Where are the electrons of Ba³⁺?

The barium ion Ba³⁺ has 53 electrons and a fixed nucleus, with H = Σᵢ(−½∇ᵢ² − 56/rᵢ) + W (continuum, nonrelativistic, atomic units), where W sums 1/rᵢⱼ over 1378 pairs. Let n count the electrons within R of the nucleus. Bound ⟨n⟩ in an exact ground state, of energy E, for R = 0.037, 0.13, 0.43, 1.3 and 2.5 bohr.

Bounds are rounded outwards (lower ones down, upper ones up). The gap and percentages come from the printed numbers.

The Hartree–Fock determinant [Kr] 4d¹⁰ 5s² 5p⁵ ²P° gives E ≤ −7881. So for any number t, a lower bound L on H + tn gives, in the ground state, t⟨n⟩ ≥ L − E ≥ L + 7881. Smearing the 53 electrons to Gaussians of width s lowers their repulsion, and their difference from a screening charge (charges q shaped like exp(−r²/a²)) has a positive Coulomb energy. Dropping that square gives Onsager's inequality W ≥ Σᵢu(rᵢ) − D, with u(r) = maxₛ[Σq erf(r/√(a² + s²))/r − 1/(√(2π)s)] and D = ΣΣqq′/√(π(a² + a′²)). That leaves independent electrons, whose lowest levels we add up. At t = 0, (q, a) = (2.2, 0.029), (7.7, 0.093), (18.7, 0.25), (23.2, 0.83) gives D ≤ 3002.88 (the unrounded sum of self-energies near 66.6, 254, 558, 259 and cross terms near 196, 184, 69.3, 609, 241, 565). At a few radii, with one term for each Gaussian and the smeared electron's self-energy last, adding the terms as rounded:

r | best s | u(r) | screened charge 56 − ru
0.03 | 0.022 | 55 + 88 + 84 + 32 − 18 = 241 | 48.8
0.1 | 0.044 | 21.8 + 64.0 + 79.0 + 31.3 − 9.1 = 187.0 | 37.3
0.3 | 0.10 | 7.3 + 25.6 + 55.2 + 30.0 − 4.0 = 114.1 | 21.8
1 | 0.33 | 2.20 + 7.70 + 18.69 + 20.57 − 1.21 = 47.95 | 8.1
3 | 1.3 | 0.73 + 2.56 + 6.22 + 7.69 − 0.31 = 16.89 | 5.3

Lower bounds on the filled levels of −½∇² − 56/r + u are 1s² −1325.45, 2s² −207.92, 2p⁶ −197.44, 3s² −45.97, 3p⁶ −41.28, 3d¹⁰ −32.29, 4s² −10.48, 4p⁶ −8.70, 4d¹⁰ −5.51, 5s² −2.68, 5p⁵ −2.19, so E ≥ −5058.47 − 3002.88 ≥ −8062. That gap, 181 or 2.3% of the upper bound's size, gets divided by t, so t can't be small, while a large t distorts the atom.

The term tn is a barrier of radius R for t > 0, which bounds the count from below, and a well for t < 0, which bounds it from above. The screening is refitted each time. The table has the best t tried from a round series, and, if that gives information, a smaller and a larger one.

R | t | L | count
0.037 | 300 | −7482 | ≥ 1.3
0.037 | 700 | −6796 | ≥ 1.5
0.037 | 1500 | −5807 | ≥ 1.3
0.037 | −300 | −8703 | ≤ 2.8
0.037 | −700 | −9676 | ≤ 2.6
0.037 | −1500 | −12259 | ≤ 3.0
0.13 | 70 | −7409 | ≥ 6.7
0.13 | 150 | −6755 | ≥ 7.5
0.13 | 300 | −5902 | ≥ 6.5
0.13 | −70 | −8791 | ≤ 13.0
0.13 | −150 | −9747 | ≤ 12.5
0.13 | −300 | −11960 | ≤ 13.6
0.43 | 20 | −7512 | ≥ 18.4
0.43 | 50 | −6783 | ≥ 21.9
0.43 | 100 | −6066 | ≥ 18.1
0.43 | −15 | −8496 | ≤ 41.0
0.43 | −30 | −8972 | ≤ 36.4
0.43 | −70 | −10569 | ≤ 38.4
1.3 | 10 | −7625 | ≥ 25.6
1.3 | 20 | −7275 | ≥ 30.3
1.3 | 50 | −6423 | ≥ 29.1
1.3 | −500 | −34529 | ≤ 53.3 (no information)
2.5 | 10 | −7594 | ≥ 28.7
2.5 | 20 | −7218 | ≥ 33.1
2.5 | 50 | −6348 | ≥ 30.6
2.5 | −500 | −34559 | ≤ 53.4 (no information)

For the barrier of height 150 and radius 0.13, (q, a) = (2.1, 0.03), (5.4, 0.1), (19, 0.26), (25.5, 0.78) gives D ≤ 2711.58 and, per electron, the lower bounds 1s² −1205.60, 2s² −141.32, 2p⁶ −115.00, 3s² −35.56, 3p⁶ −30.15, 3d¹⁰ −29.83, 4s² −7.77, 4p⁶ −6.11, 4d¹⁰ −4.37, 5s² −2.13, 4f⁵ −1.77, so H + tn ≥ −4043.17 − 2711.58 ≥ −6755. Hence ⟨n⟩ ≥ (−6755 + 7881)/150 ≥ 7.5. Keeping the screening of t = 0 would give only 7.2.

For the well of depth 150 and radius 0.13, (q, a) = (2.7, 0.032), (15.3, 0.11), (17.5, 0.34), (16.7, 0.96) gives D ≤ 3498.72 and, per electron, the lower bounds 1s² −1441.28, 2p⁶ −299.09, 2s² −296.40, 3s² −48.25, 3d¹⁰ −46.59, 3p⁶ −42.95, 4s² −10.35, 4p⁶ −8.54, 4d¹⁰ −7.02, 5s² −2.58, 5p⁵ −2.08, so H + tn ≥ −6247.70 − 3498.72 ≥ −9747. Hence ⟨n⟩ ≤ (−9747 + 7881)/(−150) ≤ 12.5. Keeping the screening of t = 0 would give only 12.9.

Taking the best rows, and that the count lies between 0 and 53:

R | subshells with ⟨r⟩ < R | determinant's count | certified count | enclosed charge 56 − ⟨n⟩
0.037 | 1s | 2.0 | 1.5 to 2.6 | 53.4 to 54.5
0.13 | 1s 2s 2p | 9.7 | 7.5 to 12.5 | 43.5 to 48.5
0.43 | 1s 2s 2p 3s 3p 3d | 27.9 | 21.9 to 36.4 | 19.6 to 34.1
1.3 | 1s 2s 2p 3s 3p 3d 4s 4p 4d | 46.4 | 30.3 to 53.0 | 3.0 to 25.7
2.5 | 1s 2s 2p 3s 3p 3d 4s 4p 4d 5s 5p | 52.1 | 33.1 to 53.0 | 3.0 to 22.9

The intervals span 55%, 52%, 52%, 49% and 38% of the determinant's counts. On average at most 19.9 electrons lie beyond 2.5 bohr.